BN¹¹⁺ at a bond length of 1, 5dσ state: a lower bound for an excited state, by cutting at its nodes

An electron moves around two fixed nuclei on the z axis: A, of charge 7, at z = −0.5, and B, of charge 5, at z = 0.5. Its distances are a from A and b from B. In atomic units, without the constant Coulomb energy between A and B,
  H = −∇²/2 + V, with V = −7/a − 5/b.
Use the prolate spheroidal coordinates λ = a + b and μ = a − b, and let p = λ² − μ², so that λ ≥ 1, −1 ≤ μ ≤ 1 and V = 4μ/p − 24λ/p. The eigenfunctions with angular momentum 0 about the axis can be taken to be a function of λ times a function of μ. E is the energy of the one with two nodes in λ and two nodes in μ, named here by its united-atom limit. Numerically, E ≈ −3.36097 (computed). The task is to prove E ≥ −3.37 without a basis set.

On functions of λ and μ, 0.5p(H + 3.37) acts as the sum of
  L = −(λ² − 1)∂²/∂λ² − 2λ∂/∂λ + 1.685λ² − 12λ and
  M = −(1 − μ²)∂²/∂μ² + 2μ∂/∂μ + 2μ − 1.685μ².
Let F be L's eigenvalue with two nodes, and G be M's with two nodes. If −3.37 is replaced by a higher energy, F + G falls, because p > 0, and it vanishes at E. So the claim is that F + G ≥ 0. Numerically F ≈ −5.1738 and G ≈ 5.2144, so the two lower bounds can afford to lose 0.0406 between them.

To bound an eigenvalue with n nodes, cut the range at any n points. Vanishing there is n conditions, so by the min–max principle the eigenvalue is at least the lowest of the pieces' own lowest eigenvalues, for functions that vanish at the cuts. Nothing is lost if the cuts are at the true nodes. By Barta's inequality, a piece's lowest eigenvalue is at least the infimum of w = Lφ/φ, or Mφ/φ, for any smooth φ that is positive inside it. Take φ to be exp(−S) times a factor that vanishes at the cuts, with separate coefficients in S on each piece. Each round works on one variable, and first tries moving its cuts, if any are free to move. If there are none, or that wins back too little of the loss, it adds a term instead. The terms to try are drawn at random from a short list, with some constants sized from the computed mean of λ on its outermost piece. They are judged by the total over the pieces, since moving the cuts can share out a gain. Optimized values are only computed. The losses come from the printed numbers, as does the final percentage, which is rounded up.

A hydrogen-like 5d orbital with this energy has its radial nodes at r ≈ 0.8386 and 1.858. At that distance from the axis in the midplane, λ = √(1 + 4r²), so first cut at λ = 2 and 3.8.
On 1 ≤ λ ≤ 2, with φ = (2 − λ) exp(−αλ),
  w = −α²(λ² − 1) + (2α − 12)λ + 1.685λ² − 2α(λ² − 1)/(2 − λ) + 2λ/(2 − λ).
The best choice is α ≈ 0.167, for which inf w ≈ −9.0.
On 2 ≤ λ ≤ 3.8, with φ = (3.8 − λ)(λ − 2) exp(−αλ),
  w = −α²(λ² − 1) + (2α − 12)λ + 1.685λ² − (2 + 11.6λ − 6λ²)/((3.8 − λ)(λ − 2)) + 2α(5.8 − 2λ)(λ² − 1)/((3.8 − λ)(λ − 2)).
The best choice is α ≈ 0.630, for which inf w ≈ −1.7.
On λ ≥ 3.8, with φ = (λ − 3.8) exp(−αλ),
  w = −α²(λ² − 1) + (2α − 12)λ + 1.685λ² + 2α(λ² − 1)/(λ − 3.8) − 2λ/(λ − 3.8).
The best choice is α ≈ 0.738, for which inf w ≈ −4.0.

First cut μ at the nodes of the united atom's spherical harmonic, μ = −0.58 and 0.58. With only μ in S, some piece has no bound (computed), so include μ² too.
On −1 ≤ μ ≤ −0.58, with φ = (−0.58 − μ) exp(−αμ − βμ²),
  w = 2β(1 − μ²) + (2 − 2α)μ − (4β + 1.685)μ² − 2α(1 − μ²)/(−0.58 − μ) − 2μ/(−0.58 − μ) − 4βμ(1 − μ²)/(−0.58 − μ) − (1 − μ²)(α + 2βμ)².
The best choice is α ≈ 0.839 and β ≈ −0.022, for which inf w ≈ 2.84.
On −0.58 ≤ μ ≤ 0.58, with φ = (0.58 + μ)(0.58 − μ) exp(−αμ − βμ²),
  w = 2β(1 − μ²) + (2 − 2α)μ − (4β + 1.685)μ² − (6μ² − 2)/((0.58 + μ)(0.58 − μ)) − 4αμ(1 − μ²)/((0.58 + μ)(0.58 − μ)) − 8βμ²(1 − μ²)/((0.58 + μ)(0.58 − μ)) − (1 − μ²)(α + 2βμ)².
The best choice is α ≈ 0.113 and β ≈ −0.108, for which inf w ≈ 5.68.
On 0.58 ≤ μ ≤ 1, with φ = (μ − 0.58) exp(−αμ − βμ²),
  w = 2β(1 − μ²) + (2 − 2α)μ − (4β + 1.685)μ² + 2α(1 − μ²)/(μ − 0.58) + 2μ/(μ − 0.58) + 4βμ(1 − μ²)/(μ − 0.58) − (1 − μ²)(α + 2βμ)².
The best choice is α ≈ −0.991 and β ≈ 0.152, for which inf w ≈ 6.45.

Round 1. The bounds lose 3.8 on F and 2.4 on G, so work on F. The lowest piece is 1 ≤ λ ≤ 2. A piece's level rises as it shrinks, so adjust the cuts numerically, towards equal bounds. Rounded, the new cuts are at λ = 1.64 and 3.55, and inf w on the pieces is −6.44, −6.42 and −6.41.

Round 2. The bounds lose 1.3 on F and 2.4 on G, so work on G. The lowest piece is −1 ≤ μ ≤ −0.58. A piece's level rises as it shrinks, so adjust the cuts numerically, towards equal bounds. Rounded, the new cuts are at μ = −0.6914 and 0.486, and inf w on the pieces is 5.2037, 5.2019 and 5.2023.

Round 3. The bounds lose 1.3 on F and 0.013 on G, so work on F. An attempt to move the cuts gains little. The piece whose bound is furthest below its own computed level is λ ≥ 3.55, where the best S is about 0.74λ, for which w is 187.4, 4.2, −6.2, 2.5 and 65.8 at λ = 3.6, 4.1, 5.1, 7.5 and 12.3. Try another term in S:
  term | inf w on each piece
  ln(1 + λ) | −6.14, −5.56, −4.00
  ln(λ) | −6.16, −5.46, −3.53
  λ³ | −6.20, −5.90, −6.41
  1/(5 + λ) | −6.14, −5.62, −3.72
On the unbounded piece, λ² or λ³ would send w to −∞, so neither is ever used there, and the last entry in such a row is just the old bound.
Keep ln(λ), which has the highest total, so that S = αλ + β ln(λ).

Round 4. The bounds lose 0.99 on F and 0.013 on G, so work on F. The lowest piece is 1 ≤ λ ≤ 1.64. A piece's level rises as it shrinks, so adjust the cuts numerically, towards equal bounds. Rounded, the new cuts are at λ = 1.557 and 3.363, and inf w on the pieces is −5.342, −5.331 and −5.339.

Round 5. The bounds lose 0.17 on F and 0.013 on G, so work on F. An attempt to move the cuts gains little. The piece whose bound is furthest below its own computed level is λ ≥ 3.363, where the best S is about 1.298λ − 2.87 ln(λ), for which w is 57.51, −3.37, −5.34, −4.26 and −1.07 at λ = 3.4, 3.9, 4.9, 7.3 and 12.1. Try another term in S:
  term | inf w on each piece
  λ³ | −5.317, −5.278, −5.339
  1/(1 + λ) | −5.320, −5.306, −4.886
  ln(1 + λ) | −5.318, −5.255, −4.872
  ln(5 + λ) | −5.317, −5.264, −4.890
Keep ln(1 + λ), which has the highest total, so that S = αλ + β ln(λ) + γ ln(1 + λ).

Round 6. The bounds lose 0.14 on F and 0.013 on G, so work on F. The lowest piece is 1 ≤ λ ≤ 1.557. A piece's level rises as it shrinks, so adjust the cuts numerically, towards equal bounds. Rounded, the new cuts are at λ = 1.5452 and 3.3324, and inf w on the pieces is −5.1853, −5.1851 and −5.1856.

The bounds are now about −5.1856 and 5.2019, whose sum is safely positive. So it is enough to prove F ≥ −5.194 and G ≥ 5.194. On each piece, try subsets of the terms, and keep the fewest that leave room for rounding. Round their coefficients one at a time, optimizing the rest again. With these rounded coefficients, each piece's inequality is one for a polynomial on an interval, and is proved by Bernstein subdivision:
  1 ≤ λ ≤ 1.5452: φ = (1.5452 − λ) exp(−S) with S = 2.76λ + 0.47 ln(λ) − 5 ln(1 + λ) gives w ≥ −5.194
  1.5452 ≤ λ ≤ 3.3324: φ = (3.3324 − λ)(λ − 1.5452) exp(−S) with S = 1.305λ − 0.31 ln(λ) − 1.4 ln(1 + λ) gives w ≥ −5.194
  λ ≥ 3.3324: φ = (λ − 3.3324) exp(−S) with S = 1.222λ − 7.5 ln(λ) + 6 ln(1 + λ) gives w ≥ −5.194
  −1 ≤ μ ≤ −0.6914: φ = (−0.6914 − μ) exp(−S) with S = 1.5μ + 0.15μ² gives w ≥ 5.194
  −0.6914 ≤ μ ≤ 0.486: φ = (0.486 − μ)(0.6914 + μ) exp(−S) with S = 0.326μ − 0.117μ² gives w ≥ 5.194
  0.486 ≤ μ ≤ 1: φ = (μ − 0.486) exp(−S) with S = −0.64μ + 0.07μ² gives w ≥ 5.194
Hence F + G ≥ 0, and E ≥ −3.37, which is within 0.27% of the computed E.